Casimir bounds for a Heisenberg magnet on a graph of five sites and seven bonds

Site i has spin sᵢ and spin vector Sᵢ (ħ = 1). Enclose the lowest eigenvalue E₀ of
  (a) H = 2S₁·S₂ + 2S₁·S₃ + S₂·S₃ + 2S₂·S₄ + 2S₂·S₅ + 2S₃·S₄ + 2S₃·S₅, with all spins 1
  (b) H = S₁·S₂ + S₁·S₃ + 5S₂·S₃ + S₂·S₄ + S₂·S₅ + S₃·S₄ + S₃·S₅, with all spins 1/2
  (c) H = S₁·S₂ + S₁·S₃ + 4S₂·S₃ + S₂·S₄ + S₂·S₅ + S₃·S₄ + S₃·S₅, with all spins 1/2
  (d) H = S₁·S₂ + S₁·S₃ + 2S₂·S₃ + S₂·S₄ + S₂·S₅ + S₃·S₄ + S₃·S₅, with all spins 1/2

Bounds are rounded outwards (lower ones down, upper ones up). Percentages come from the rounded numbers as printed.

(a) Giving each term its own lowest eigenvalue, E₀ ≥ −26. Larger blocks can do better, and the addition of angular momenta solves some of them.

If the spins of two groups of sites add up to p ≥ q, the scalar product of their spin vectors is at least −q(p + 1). Allowing stars (a site with some of its neighbours), write H as the sum of the left sides in
  2S₂·(S₁ + S₄ + S₅) ≥ −2·1·4 = −8
  S₃·(S₁ + S₄ + S₅) ≥ −1·4 = −4
  S₃·(S₁ + S₂ + S₄ + S₅) ≥ −1·5 = −5
The shared terms add up: 1 + 1 = 2 for S₁·S₃, S₃·S₄, S₃·S₅. So E₀ ≥ −17.

Over all pairs of a group with total spin S, Σ Sᵢ·Sⱼ = [S(S+1) − Σ sᵢ(sᵢ+1)]/2. Allowing fully connected groups, write H as the sum of the left sides in
  (5/3)S₂·(S₁ + S₄ + S₅) ≥ −(5/3)·1·4 = −20/3
  (5/3)S₃·(S₁ + S₄ + S₅) ≥ −20/3
  (1/3)[S₁·S₂ + S₁·S₃ + S₂·S₃] ≥ (1/3)(0 − 3·2)/2 = −1
  (1/3)[S₂·S₃ + S₂·S₄ + S₃·S₄] ≥ −1
  (1/3)[S₂·S₃ + S₂·S₅ + S₃·S₅] ≥ −1
Here 5/3 + 1/3 = 2 for S₁·S₂, S₂·S₄, S₂·S₅, S₁·S₃, S₃·S₄, S₃·S₅; 1/3 + 1/3 + 1/3 = 1 for S₂·S₃. So E₀ ≥ −49/3 ≥ −16.3334. Allowing bipartite blocks (two groups with every bond between them) gains nothing.

For an upper bound, take the state with
  S₁ + S₄ + S₅ (spin 3) and S₂ + S₃ (spin 2) coupled to spin 1 up, with scalar product −8 and ⟨S₁ᶻ⟩ = ⟨S₄ᶻ⟩ = ⟨S₅ᶻ⟩ = 2/3, ⟨S₂ᶻ⟩ = ⟨S₃ᶻ⟩ = −1/2
In a group of sites at its largest spin p, Sᵢ acts as sᵢ/p times the group's spin, and an inner bond gives sᵢsⱼ. The moments follow from a rule: if spins p and q are coupled to total spin S with Sᶻ = S, the first has the mean z component [S(S+1) + p(p+1) − q(q+1)]/(2S + 2). This gives ⟨H⟩ = 2·(−4/3) + 2·(−4/3) + 1 + 2·(−4/3) + 2·(−4/3) + 2·(−4/3) + 2·(−4/3) = −15.

Hence −16.3334 ≤ E₀ ≤ −15, a gap of 8.9% of the trial energy's depth below the spectrum's mean (at 0). Numerically (uncertified) E₀ ≈ −15.0000, so the lower bound has all of the slack.

(b) Term by term, E₀ ≥ −33/4.

Allowing stars, write H as the sum of the left sides in
  3S₂·S₃ ≥ −3·(1/2)·(3/2) = −9/4
  S₂·(S₁ + S₃ + S₄ + S₅) ≥ −(1/2)·3 = −3/2
  S₃·(S₁ + S₂ + S₄ + S₅) ≥ −3/2
Here 3 + 1 + 1 = 5 for S₂·S₃. So E₀ ≥ −21/4 = −5.25.

Allowing fully connected groups, write H as the sum of the left sides in
  2S₂·S₃ ≥ −2·(1/2)·(3/2) = −3/2
  S₁·S₂ + S₁·S₃ + S₂·S₃ ≥ (3/4 − 3·(3/4))/2 = −3/4
  S₂·S₃ + S₂·S₄ + S₃·S₄ ≥ −3/4
  S₂·S₃ + S₂·S₅ + S₃·S₅ ≥ −3/4
Here 2 + 1 + 1 + 1 = 5 for S₂·S₃. So E₀ ≥ −15/4 = −3.75.

For an upper bound, take the state with
  the singlet S₂·S₃ = −3/4
  S₁ᶻ = S₄ᶻ = S₅ᶻ = 1/2
A bond between separate factors of the state gives ⟨Sᵢᶻ⟩⟨Sⱼᶻ⟩. This gives ⟨H⟩ = 5·(−3/4) = −15/4 = −3.75. The bounds meet, so E₀ = −15/4 = −3.75.

(c) Term by term, E₀ ≥ −15/2.

Allowing stars, write H as the sum of the left sides in
  2S₂·S₃ ≥ −3/2
  S₂·(S₁ + S₃ + S₄ + S₅) ≥ −3/2
  S₃·(S₁ + S₂ + S₄ + S₅) ≥ −3/2
Here 2 + 1 + 1 = 4 for S₂·S₃. So E₀ ≥ −9/2 = −4.5.

Allowing fully connected groups, write H as the sum of the left sides in
  S₂·S₃ ≥ −(1/2)·(3/2) = −3/4
  S₁·S₂ + S₁·S₃ + S₂·S₃ ≥ −3/4
  S₂·S₃ + S₂·S₄ + S₃·S₄ ≥ −3/4
  S₂·S₃ + S₂·S₅ + S₃·S₅ ≥ −3/4
Here 1 + 1 + 1 + 1 = 4 for S₂·S₃. So E₀ ≥ −3.

For an upper bound, take the state with
  the singlet S₂·S₃ = −3/4
  S₁ᶻ = S₄ᶻ = S₅ᶻ = 1/2
This gives ⟨H⟩ = 4·(−3/4) = −3. The bounds meet, so E₀ = −3.

(d) Term by term, E₀ ≥ −6.

Allowing stars, write H as the sum of the left sides in
  S₂·(S₁ + S₃ + S₄ + S₅) ≥ −3/2
  S₃·(S₁ + S₂ + S₄ + S₅) ≥ −3/2
Here 1 + 1 = 2 for S₂·S₃. So E₀ ≥ −3.

Allowing fully connected groups, write H as the sum of the left sides in
  (1/3)S₂·(S₁ + S₄ + S₅) ≥ −(1/3)·(1/2)·(5/2) = −5/12
  (1/3)S₃·(S₁ + S₄ + S₅) ≥ −5/12
  (2/3)[S₁·S₂ + S₁·S₃ + S₂·S₃] ≥ (2/3)(3/4 − 3·(3/4))/2 = −1/2
  (2/3)[S₂·S₃ + S₂·S₄ + S₃·S₄] ≥ −1/2
  (2/3)[S₂·S₃ + S₂·S₅ + S₃·S₅] ≥ −1/2
Here 1/3 + 2/3 = 1 for S₁·S₂, S₂·S₄, S₂·S₅, S₁·S₃, S₃·S₄, S₃·S₅; 2/3 + 2/3 + 2/3 = 2 for S₂·S₃. So E₀ ≥ −7/3 ≥ −2.3334. Allowing bipartite blocks gains nothing.

For an upper bound, take the state with
  S₂ + S₃ (spin 1) and S₁ + S₄ + S₅ (spin 3/2) coupled to spin 1/2 up, with scalar product −5/2 and ⟨S₁ᶻ⟩ = ⟨S₄ᶻ⟩ = ⟨S₅ᶻ⟩ = 5/18, ⟨S₂ᶻ⟩ = ⟨S₃ᶻ⟩ = −1/6
This gives ⟨H⟩ = −5/12 − 5/12 + 2·(1/4) − 5/12 − 5/12 − 5/12 − 5/12 = −2.

Hence −2.3334 ≤ E₀ ≤ −2, a gap of 17% of the trial energy's depth below the spectrum's mean (at 0). Numerically E₀ ≈ −2.0000, so the lower bound has all of the slack.